Bosons with pair hopping on the breathing kagome lattice at filling 1/2

Each site of the infinite breathing kagome lattice (up and down triangles share corners) holds any number of bosons, n = b†b. A site has 2 up bonds and 2 down bonds.
H = −Σ_up K_ij − ½ Σ_down K_ij + Σ u_i, with K_ij = b_i†b_j + b_i†²b_j² + h.c. and u = 8n(n − 1).
Bound e, the lowest energy per site at mean density ⟨n⟩ = 1/2.

Bounds and percentage ranges are rounded outwards (lower ends down, upper ends up). Gaps and other percentages come from the printed numbers.

Anderson's bound writes H as a sum of overlapping cluster Hamiltonians h, each at least its lowest level. Single bonds need no chemical potential here. Each h conserves N = Σ n, so small N can be diagonalized (levels at or near the minimum are rounded down, to certified floors). For the tail of large N, h is bounded by a sum of one-site floors, since K_ij ≤ κ_i + κ_j with κ = n².
An up bond has h = −K₁₂ + (1/3)(u₁ + u₂). On |1, 1⟩, |2, 0⟩ (symmetrized) it is [0, −2; −2, 10/3]. For N = 0…2 the lowest levels are 0, −1.0001, −0.937. For whole n the floor is (5/3)n² − (8/3)n ≥ 2n − 3 on each end, so h ≥ 2N − 6, which is at least 0 from N = 3 on.
A down bond has 1/2 times the h of an up bond.
So e ≥ −1.0001 − 0.5001 ≥ −1.501.

For the star of bonds around a site, let h be 0.52u + 0.54n at the centre, plus the mean of 0.32u + 0.36n − K over its 2 up neighbours, plus the mean of 0.16u + 0.14n − 0.5K over its 2 down neighbours. For N = 0…7 the lowest levels are 0, −0.466, −0.6188, −0.619, −0.457, 0.072, 1.143, 2.473. For whole n the floor is 2.66n² − 3.62n ≥ n − 1.96 on the centre, 0.78n² − 1.1n ≥ n − 1.32 on each of 2 tips and 0.39n² − 0.57n ≥ n − 1.58 on each of 2 tips, so h ≥ N − 7.76, which is at least 0.24 from N = 8 on. The stars add up to H with u replaced by u + 1.04n, so e ≥ −0.52 − 0.619 ≥ −1.139.

Trial states bound e from above. The best Gutzwiller product of one-site states that was found has probabilities P(0), P(1), … ≈ 0.517, 0.467, 0.016, <0.001, … with |⟨b⟩| = 0.62. From its unrounded amplitudes, on-site energy 0.282 and hopping −1.232 give e ≤ −0.950. Products of clusters of 2 sites, holding 1/3 of the up bonds and 1/6 of the down bonds, give −0.967. Those of 3 sites, holding all the up bonds, give −1.016.

In the table, a cluster's bonds first have equal weights within a class, each with its share of its ends. Then each u, n and bond gets its own weight. The chemical potential is optimized for every entry. Sectors up to the listed N are certified one by one, on symmetric states, which hold the lowest level by Perron–Frobenius. A double star is a bond and every bond that touches it. A star's rim is the bonds among its tips. 'With all neighbours' adds every adjacent site, and all bonds among them. An asterisk means that the tail's floor is reached, so a higher N could do better. Gaps from the reweighted bounds to −1.016 are relative to T = 1.25, the size of the hopping energy in the cluster product.
clusters | sites | N ≤ | states in the largest sector | e ≥ (equal) | e ≥ (reweighted) | gap | seconds
bonds | 2, 2 | 24 | 13 | −1.501 | −1.501 | 39% | 0.2
triangles | 3, 3 | 5 | 5 | −1.211 | −1.211 | 16% | 0.06
stars | 5 | 8 | 175 | −1.141 | −1.139 | 9.8% | 0.2
stars with their rims | 5 | 8 | 175 | −1.151 | −1.137 | 9.7% | 0.2
double stars | 7, 7 | 12 | 3322 | −1.117 | −1.106 | 7.2% | 3
bonds with all neighbours | 7, 7 | 12 | 3322 | −1.130 | −1.105 | 7.1% | 3
triangles with all neighbours | 9, 9 | 13 | 8084 | −1.120 | −1.086* | 5.6% | 6

For the triangles with all neighbours, leaving the weights of n, of u or of the bonds unoptimized gives −1.100, −1.105 or −1.117. With all weights free, also making equivalent sites agree on every P(n) up to n = 4 adds nothing visible. Thus −1.086 ≤ e ≤ −1.016, and the Gutzwiller bound is too high by 5.2% to 11% of T.

With the hopping scaled by s, using reweighted bonds with all neighbours:
s | e ≥ | Gutzwiller e ≤ | its largest |⟨b⟩|
1/4 | −0.237 | −0.196 | 0.52
1/2 | −0.499 | −0.416 | 0.55
3/4 | −0.787 | −0.664 | 0.58
5/4 | −1.456 | −1.283 | 0.65
As e is concave in s, the true hopping energy at s = 1 is at least (−1.456 + 1.016)/0.25 = −1.76 and at most (−1.016 + 0.237)/0.75 < −1.038.